Classical Heisenberg spins on the three-layer fcc(100) film, with J₁, J₁′, J₁″, J₂ and J₂″

The infinite three-layer fcc(100) film consists of the integer points (x, y, z) with x + y + z even and z = 0, 2 (type A) or 1 (type B), with metric R² = x² + y² + z². Each site has a classical unit vector S in three dimensions, and H = Σ J Sᵢ·Sⱼ, counting each pair once, with couplings labelled by symmetry class.

class | R² | example | pairs per site
1 | 2 | (0,0,0) to (1,0,1), A–B | 8/3
1′ | 2 | (0,0,0) to (1,1,0), A–A | 4/3
1″ | 2 | (1,0,1) to (0,1,1), B–B | 2/3
2 | 4 | (0,0,0) to (2,0,0), A–A, Δz = 0 | 4/3
2″ | 4 | (0,0,0) to (0,0,2), A–A, Δz = ±2 | 1/3

Bound the ground-state energy per site, E₀, for (J₁, J₁′, J₁″, J₂, J₂″) = (3, −1, 3, 1, 1), (−20, 7, 2, 7, 1), (3, 3, 2, 2, −1) and (4, 3, −4, 2, 4).

Decimal bounds are rounded outwards (lower ones down, upper ones up). Gaps come from the printed bounds.

The Luttinger–Tisza method relaxes |S| = 1 on every site to ⟨|S|²⟩ = 1 on average. The energy is then a quadratic form in Fourier modes, so E₀ ≥ min λ(k), where λ is the lowest eigenvalue of Λ = ½ Σ J e^(ik·r), summed over the separations r from one sublattice to another. Here k·r = ux + vy, and the sublattices are those of (0,0,0), (0,0,2) and (1,0,1). The nonzero upper entries are
Λ₁₁ = Λ₂₂ = 2J₁′ cos u cos v + J₂(cos 2u + cos 2v)
Λ₁₂ = (1/2)J₂″
Λ₁₃ = Λ₂₃ = J₁(cos u + cos v)
Λ₃₃ = 2J₁″ cos u cos v

Symmetric points of the zone, with some exact eigenvalues, are:
k₁ = (0°, 0°): (4J₁′ + 4J₂ − J₂″)/2, and two more
k₂ = (180°, 0°): −2J₁″, (4J₂ − 4J₁′ − J₂″)/2, (4J₂ + J₂″ − 4J₁′)/2
k₃ = (90°, 90°): (−4J₂ − J₂″)/2, (J₂″ − 4J₂)/2, 0

For (3, −1, 3, 1, 1), in terms of each class's mean C = ⟨Sᵢ·Sⱼ⟩, the energy per site is E = 8C₁ − (4/3)C₁′ + 2C₁″ + (4/3)C₂ + (1/3)C₂″ ≥ −13. A squared sum of the spins a, b, c, … of a cluster is never negative, and averaging it over the cluster's symmetry images constrains these means. Brackets give the classes of its pairs. Elaborate squares can do better than simple ones, but are listed only where they match the best bound from λ.
On the square a (1,−1,0), b (0,0,0), c (2,0,0), d (1,1,0) [ab, ac, bd, cd in class 1′; ad, bc in 2], ⟨|b + c − a − d|²⟩ = 4 − 8C₁′ + 4C₂, so L₁ = 1 − 2C₁′ + C₂ ≥ 0.
On the regular tetrahedron a (0,0,0), b (1,1,0), c (1,0,1), d (0,1,1) [ac, ad, bc, bd in 1; ab in 1′; cd in 1″], ⟨|a + b + c + d|²⟩ = 4 + 8C₁ + 2C₁′ + 2C₁″, so L₂ = 2 + 4C₁ + C₁′ + C₁″ ≥ 0.
On the tetrahedron a (0,0,0), b (1,0,1), c (0,1,1), d (0,0,2) [ab, ac, bd, cd in 1; bc in 1″; ad in 2″], ⟨|a + b + c + d|²⟩ = 4 + 8C₁ + 2C₁″ + 2C₂″, so L₃ = 2 + 4C₁ + C₁″ + C₂″ ≥ 0. So E + 17/3 = (4/3)L₁ + (4/3)L₂ + (2/3)L₃ + (1/3)(1 − C₂″) ≥ 0.
In floating point, λ = −5.6698, −6, −5/2 at the symmetric points. The least found is −6, at k₂. That is weaker than the bound so far. The eigenvector at (180°, 0°) would need |S|² = (0, 0, 3) on the sublattices.
Lyons and Kaplan fix ⟨|S|²⟩ on each type of site, so a shift of Λ’s diagonal that sums to zero costs unit spins nothing. Adding −1/6 on A and 1/3 on B lifts the least λ to −17/3, at k₁ and k₂.
Collinear spins at azimuth k·r + φ on the site at r (one φ for each sublattice), with k = (0°, 0°), φ = (0°, 0°, 180°), all at polar angle 90° (as whenever none is given), have C = (−1, 1, 1, 1, 1) and E = −17/3. So E₀ = −17/3. Relative to the size of the upper bound, the gaps were 129% (bonds) and 0 (squares).

For (−20, 7, 2, 7, 1), E = −(160/3)C₁ + (28/3)C₁′ + (4/3)C₁″ + (28/3)C₂ + (1/3)C₂″ ≥ −221/3.
On (0,0,0), (2,0,0), (1,0,1) [ac, bc in 1; ab in 2], ⟨|a + b − 2c|²⟩ = 6 − 8C₁ + 2C₂, so L₄ = 3 − 4C₁ + C₂ ≥ 0.
On the sites of L₂, ⟨|a + b − c − d|²⟩ = 4 − 8C₁ + 2C₁′ + 2C₁″, so L₅ = 2 − 4C₁ + C₁′ + C₁″ ≥ 0.
On the tetrahedron a (0,0,0), b (2,0,0), c (1,1,0), d (1,0,1) [ad, bd, cd in 1; ac, bc in 1′; ab in 2], L₆ = ⟨|a + b + c − 2d|²⟩ = 7 − 12C₁ + 4C₁′ + 2C₂ ≥ 0.
On (0,0,0), (1,0,1), (0,0,2) [ab, bc in 1; ac in 2″], ⟨|a − 2b + c|²⟩ = 6 − 8C₁ + 2C₂″, so L₇ = 3 − 4C₁ + C₂″ ≥ 0. So E + 314/9 = (50/9)L₄ + (16/9)L₅ + (17/9)L₆ + (1/3)L₇ + (4/9)(1 − C₁″) ≥ 0.
Here λ = −41.6297, −4, −29/2 at the symmetric points. The least found is −41.6297, at k₁. That is weaker than the bound so far. The eigenvector at (0°, 0°) would need |S|² = (0.59, 0.59, 1.82) on the sublattices.
Adding −1809/100 on A and 1809/50 on B lifts the least λ to −33.2424, at k = (24.6°, 24.6°). A grid of N steps along each reciprocal period misses at most B(2π/N)²/8, where B sums bounds on Λ's second derivatives in those phases. With B = 62, the grid N = 8192 (refined only where needed, in interval arithmetic) has the least λ = −33.2424, and so proves E₀ ≥ −33.2425, in 0.2 s.
Coplanar spins with k = (24.6°, 24.6°), φ = (0°, 0°, 0°) have C = (0.909236, 0.826710, 0.826710, 0.653421, 1) and E ≤ −33.2424. So −33.2425 ≤ E₀ ≤ −33.2424. The gaps were 122% (bonds), 5.0% (squares) and 0.00030% (Lyons–Kaplan, all from the grid and rounding).

For (3, 3, 2, 2, −1), E = 8C₁ + 4C₁′ + (4/3)C₁″ + (8/3)C₂ − (1/3)C₂″ ≥ −49/3.
On a (1,−1,0), b (0,0,0), c (2,0,0), d (1,1,0), e (1,0,1) [ae, be, ce, de in 1; ab, ac, bd, cd in 1′; ad, bc in 2], L₈ = ⟨|a + b + c + d + e|²⟩ = 5 + 8C₁ + 8C₁′ + 4C₂ ≥ 0.
On (0,0,0), (1,0,1), (0,1,1) [ab, ac in 1; bc in 1″], L₉ = ⟨|a + b + c|²⟩ = 3 + 4C₁ + 2C₁″ ≥ 0. So E + 52/9 = (4/9)L₁ + (4/9)L₂ + (5/9)L₈ + (4/9)L₉ + (1/3)(1 − C₂″) ≥ 0.
Here λ = −2.1698, −4, −9/2 at the symmetric points. The least found is −4.5842, at k = (101.6°, 0°). With B = 17, the grids N = 8, 64, 8192 have the least λ = −4.5164, −4.5841, −4.5842, and so prove E₀ ≥ −5.9, −4.605, −4.5843, in 0.1 s. The eigenvector there would need |S|² = (0.83, 0.83, 1.34) on the sublattices.
Adding −3/100 on A and 3/50 on B lifts the least λ to −4.5760, at k = (75.6°, 75.6°). With B = 17, the grid N = 8192 has the least λ = −4.5760, and so proves E₀ ≥ −4.5761, in 0.1 s. The eigenvector there would need |S|² in about the ratio 1 : 1 : 0.37 on the sublattices.
Coplanar spins with k = (0°, 104.5°), φ = (0°, 0°, 180°) have C = (−0.3748100, −0.2503800, −0.2503800, 0.0626901, 1) and E ≤ −4.4999. Noncoplanar spins, optimized in the 36-site cell with periods (3,−3,0), (4,4,0) (directions not listed), have C = (−0.29999, −0.17999, −0.25000, −0.28005, 1) and E ≤ −4.5333. So −4.5761 ≤ E₀ ≤ −4.5333. The gaps were 260% (bonds), 27% (squares), 1.1% (Luttinger–Tisza) and 0.94% (Lyons–Kaplan).

For (4, 3, −4, 2, 4), E = (32/3)C₁ + 4C₁′ − (8/3)C₁″ + (8/3)C₂ + (4/3)C₂″ ≥ −64/3.
On the sites of L₈, ⟨|a + b + c + d + 2e|²⟩ = 8 + 16C₁ + 8C₁′ + 4C₂, so L₁₀ = 2 + 4C₁ + 2C₁′ + C₂ ≥ 0.
On the sites of L₇, L₁₁ = ⟨|a + b + c|²⟩ = 3 + 4C₁ + 2C₂″ ≥ 0. So E + 55/6 = (1/3)L₁ + (1/6)L₈ + (5/3)L₁₀ + (2/3)L₁₁ + (8/3)(1 − C₁″) ≥ 0.
Here λ = −13.0997, −4, −6 at the symmetric points. The least found is −13.0997, at k₁. That is weaker than the bound so far. The eigenvector at (0°, 0°) would need |S|² = (0.2533, 0.2533, 2.4934) on the sublattices.
Adding −76/25 on A and 152/25 on B lifts the least λ to −9.0400, at k₃. With B = 18, the grid N = 8192 has the least λ = −9.0400, and so proves E₀ ≥ −9.0401.
Coplanar spins with k = (143.1°, 143.1°), φ = (0°, 0°, 0°) have C = (−0.79968, 0.63950, 0.63950, 0.27899, 1) and E ≤ −5.5999. Coplanar spins with k = (90°, 90°), φ = (0°, 180°, 180°) and polar angles (63.6°, 63.6°, 180°) have C = (−0.44464, 0.19770, 1, −0.60460, −0.60460) and E ≤ −9.0370. So −9.0401 ≤ E₀ ≤ −9.0370. The gaps were 136% (bonds), 1.4% (squares) and 0.034% (Lyons–Kaplan).